Two qubits with antisymmetric exchange, and one mode with transverse coupling

With Pauli matrices X, Y, Z and an untruncated oscillator a, in units of a's quantum,
H = 0.25Z₁ + 0.5Z₂ − 0.5(X₁Z₂ − Z₁X₂) + a†a + 0.6X₂(a + a†).
Bound the ground energy E from below, by sums of squares and by constraints on the ground state's moments.

Bounds are rounded outwards (lower ones down, upper ones up). Gaps and percentages come from the printed numbers, unless stated otherwise.

H is real. A Ritz state with up to 8 quanta gives E ≤ −1.44756018, which is S ≈ 0.181 below the uncoupled level at −1.2661. Dropping the square A†A with A = 0.6X₂ + a leaves −0.36 + 0.25Z₁ + 0.5Z₂ − 0.5(X₁Z₂ − Z₁X₂), so E ≥ −1.6262, a gap of 0.99 S.

Any other squares A†A may be dropped too, if what remains acts on the qubits alone. Letting A combine a, a† and qubit operators of the same symmetry gives −1.4591, closing 94% of that gap. Further terms in A, the best pair first, with the runners-up in brackets:
X₁Z₂a and X₁Z₂a†: −1.4505, 98% closed (in their place, the pair with Y₁Y₂a would reach about −1.4515 and that with Z₁X₂a −1.4517).
Z₁a and Z₁a†: −1.44823, 99.6% closed (in their place, the pair with iY₁Z₂a would reach about −1.44823 and that with X₂a −1.44823).

Pruned and rounded, such a certificate is H = R + Σ Qᵢⱼvᵢ†vⱼ, with Q positive semidefinite and given by its lower triangle:
v = (iY₁, X₂, X₁X₂, iX₁Y₂, Z₁X₂, a, Z₁a, X₁Z₂a, X₁Z₂a†),
Q = [0.057; 0.088, 0.178; −0.068, −0.134, 0.104; 0.101, 0.275, −0.21, 0.546; 0.054, 0.086, −0.066, 0.099, 0.054; 0, 0, 0, 0, 0, 0.001; 0, 0, 0, 0, 0, 0, 0.001; −0.053, 0.095, −0.072, 0.471, −0.052, 0, 0, 0.943; 0.053, 0.095, −0.072, 0.129, 0.052, 0, 0, 0, 0.055].
Expanding reproduces H's terms with oscillators, here up to adjoints:
X₂a: 0.471 + 0.129 = 0.6
a†a: 0.001 + 0.001 + 0.943 + 0.055 = 1
iY₂a: 0.072 − 0.072 = 0
iX₁Y₂a: −0.095 + 0.095 = 0
Y₁Y₂a: −0.052 + 0.052 = 0
Z₁Z₂a: 0.053 − 0.053 = 0
What remains is R = −0.994 + 0.268X₁ + 0.078Z₁ + 0.08Z₂ − 0.108X₁X₂ + 0.05X₁Z₂ + 0.364Z₁X₂, whose lowest eigenvalue gives E ≥ −1.472. This short version closes 86% of the first gap.

Allowing every A that is linear in the oscillator is the same as minimizing ⟨H⟩ over moments of degree 2 with all ⟨A†A⟩ ≥ 0, and gives −1.44779. An eigenstate also has ⟨[H, O]⟩ = 0, which that optimum violates. Of the most violated cases, these four gain most, with shares from unrounded bounds:
[H, Z₁X₂a²] = −1.2Z₁a − 2Z₁X₂a² + iZ₁Y₂a² has the mean −0.029. Imposed alone, it closes 61% of what is left.
[H, iY₁X₂a²] = −1.2iY₁a + X₁a² + 0.5X₁X₂a² − 2iY₁X₂a² − Y₁Y₂a² has the mean −0.042. Imposed alone, it closes 60% of what is left.
[H, iY₁X₂a†a] = 0.6i(Y₁a − Y₁a†) + X₁a†a + 0.5X₁X₂a†a − Y₁Y₂a†a has the mean −0.016. Imposed alone, it closes 56% of what is left.
[H, X₁a²] = −1.2X₁X₂a − 2X₁a² + 0.5iY₁a² + iY₁X₂a² has the mean 0.037. Imposed alone, it closes 54% of what is left.
A ground state has ⟨O†[H, O]⟩ ≥ 0 as well, since O cannot lower its energy. One case limits the fourth moment:
O = a²: ⟨1.2X₂a†²a + 2a†²a²⟩ ≤ 0.

In the table O runs over the products whose commutator fits the degree, and ⟨Oᵢ†[H, Oⱼ]⟩ is a positive matrix.
constraints | moments | lower bound | gap/S | time
degree 2: squares | 51 | −1.44779 | 0.0013 | 20 ms
and [H, O] | 51 | −1.44756021 | 1.7e-7 | 20 ms
and O†[H, O] | 51 | −1.44756020* | 1.1e-7 | 50 ms
degree 4: squares alone | 125 | −1.44779 | 0.0013 | 0.1 s
and O†[H, O] for O = a² | 125 | −1.4475615 | 7.3e-6 | 50 ms
and [H, O] | 125 | −1.44756020* | 1.1e-7 | 60 ms
and O†[H, O] | 125 | −1.44756019* | 5.5e-8 | 0.2 s
*Proved, but the solver was too inaccurate to tell whether these constraints give more.
Squares of degree 4 alone gain nothing, as their quartic terms cannot cancel. The solver's residuals are bounded with the ground state's ‖aᵏψ‖ ≤ 0.6ᵏ, which follows from taking those powers for O. Maximizing ⟨H⟩ under the last row's constraints gives E ≤ −1.4475601 with no trial state.

With ⟨H⟩ held below the Ritz bound, the sixth row encloses these moments of the equal mixture of ground states:
moment | first row's optimum (uncertified) | proved
⟨Z₁⟩ | −0.591 | [−0.5907, −0.5906]
⟨Z₂⟩ | −0.566 | [−0.5672, −0.5671]
⟨X₁Z₂⟩ | 0.713 | [0.7124, 0.7125]
⟨Z₁X₂⟩ | −0.789 | [−0.7892, −0.7891]
⟨X₂a⟩ | −0.345 | [−0.3434, −0.3433]
⟨a²⟩ | 0.207 | [0.2059, 0.2060]
⟨a†a⟩ | 0.148 | [0.1464, 0.1465]